A particle in a convex heptagon

The vertices are A(2, 0), B(4, 0), C(6, 1), D(9, 5), E(5, 6), F(0, 3) and G(0, 1). Bound the lowest eigenvalue λ of the continuum −∇² with hard walls.

Bounds are rounded outwards (lower ones down, upper ones up), and mean energies are rounded up. Gaps and errors come from the printed bounds.

Each side has a linear function d that vanishes on it, and a point's distance from it is d/|∇d|.

side | function | length | value at (4, 3) | length/distance
AB | d₁ = y | 2 | 3 | 2/3
BC | d₂ = 2y + 4 − x | √5 | 6 | 5/6
CD | d₃ = 3y + 21 − 4x | 5 | 14 | 25/14
DE | d₄ = 29 − x − 4y | √17 | 13 | 17/13
EF | d₅ = 3x + 15 − 5y | √34 | 12 | 17/6
FG | d₆ = x | 2 | 4 | 1/2
GA | d₇ = x + 2y − 2 | √5 | 8 | 5/8

The area is S = 33.5, the perimeter P = 23.426, and the last column adds up to Q = 8.5517. As 11d₂ + d₃ + 5d₅ = 140, the inradius is R ≤ 140/(11√5 + 5 + 5√34) ≤ 2.383. With j = 2.4048255… the first zero of J₀, the classical inequalities for convex regions give:

name | inequality | bound
Hersch | λ ≥ (π/2R)² | 0.4345
Makai | λ ≥ (πP/4S)² | 0.3016
Faber–Krahn | λ ≥ πj²/S | 0.5423
Pólya–Szegő | λ ≤ j²Q/2S | 0.7382
Pólya | λ ≤ (πP/2S)² | 1.207

Next, |∇ψ|² = (1/2)(∂xψ − ∂yψ)² + (1/2)(∂xψ + ∂yψ)². The longest chords in these directions are (7/2)×(1, −1) (between C and (5/2, 9/2)) and (27/5)×(1, 1) (between A and (37/5, 27/5)). On a chord t×v, the squared derivative along v costs at least π²/t², so λ ≥ π²(2/49 + 25/1458) ≥ 0.5720.

Barta's bound is the infimum of −∇²φ/φ for a positive φ. With φ = d₁^0.5 d₂^0.2 d₃^0.8 d₄^0.4 d₅^0.7 d₆^0.6 d₇^0.1 that ratio is

0.25/d₁² + 0.8/d₂² + 4/d₃² + 4.08/d₄² + 7.14/d₅² + 0.24/d₆² + 0.45/d₇² − 0.4/(d₁d₂) − 2.4/(d₁d₃) + 1.6/(d₁d₄) + 3.5/(d₁d₅) − 0.2/(d₁d₇) − 3.2/(d₂d₃) + 1.12/(d₂d₄) + 3.64/(d₂d₅) + 0.24/(d₂d₆) − 0.12/(d₂d₇) + 5.12/(d₃d₄) + 30.24/(d₃d₅) + 3.84/(d₃d₆) − 0.32/(d₃d₇) − 9.52/(d₄d₅) + 0.48/(d₄d₆) + 0.72/(d₄d₇) − 2.52/(d₅d₆) + 0.98/(d₅d₇) − 0.12/(d₆d₇).

Exact Bernstein coefficients on 13 triangles show it to be at least 0.411. At (4.1, 2.2), where d = (2.2, 4.3, 11.2, 16.1, 16.3, 4.1, 6.5), it is 0.4126. This bound is below Faber–Krahn's.

Crouzeix–Raviart elements prove λ₂ ≥ 1.20, so Temple's bound is mean − variance/(1.20 − mean). The trial states are d₁d₂d₃d₄d₅d₆d₇ times a polynomial. The mean energy and variance below belong to the polynomial that is best for Temple, and Rayleigh's upper bound has its own.

degree | terms | mean | variance | Temple | Rayleigh | gap/Rayleigh | time
0 | 1 | 0.9045 | 0.476 | no bound | 0.9045 | – | 6 ms
1 | 3 | 0.7926 | 0.29426 | 0.0703 | 0.7767 | 91% | 7 ms
2 | 6 | 0.7361 | 0.2212 | 0.2592 | 0.7096 | 63% | 8 ms
4 | 15 | 0.7323 | 0.1891 | 0.3279 | 0.6739 | 51% | 10 ms
6 | 28 | 0.7350 | 0.16088 | 0.3890 | 0.6625 | 41% | 20 ms
8 | 45 | 0.7338 | 0.1388 | 0.4360 | 0.6587 | 34% | 30 ms

Lehmann–Goerisch with 926 quintic finite-element functions gives 0.6562580 ≤ λ ≤ 0.6562591. Measured from the latter, Temple's error at degree 8 is about 90 times Rayleigh's. At C, with 153.4°, ψ grows as r^1.17, but these polynomials as r².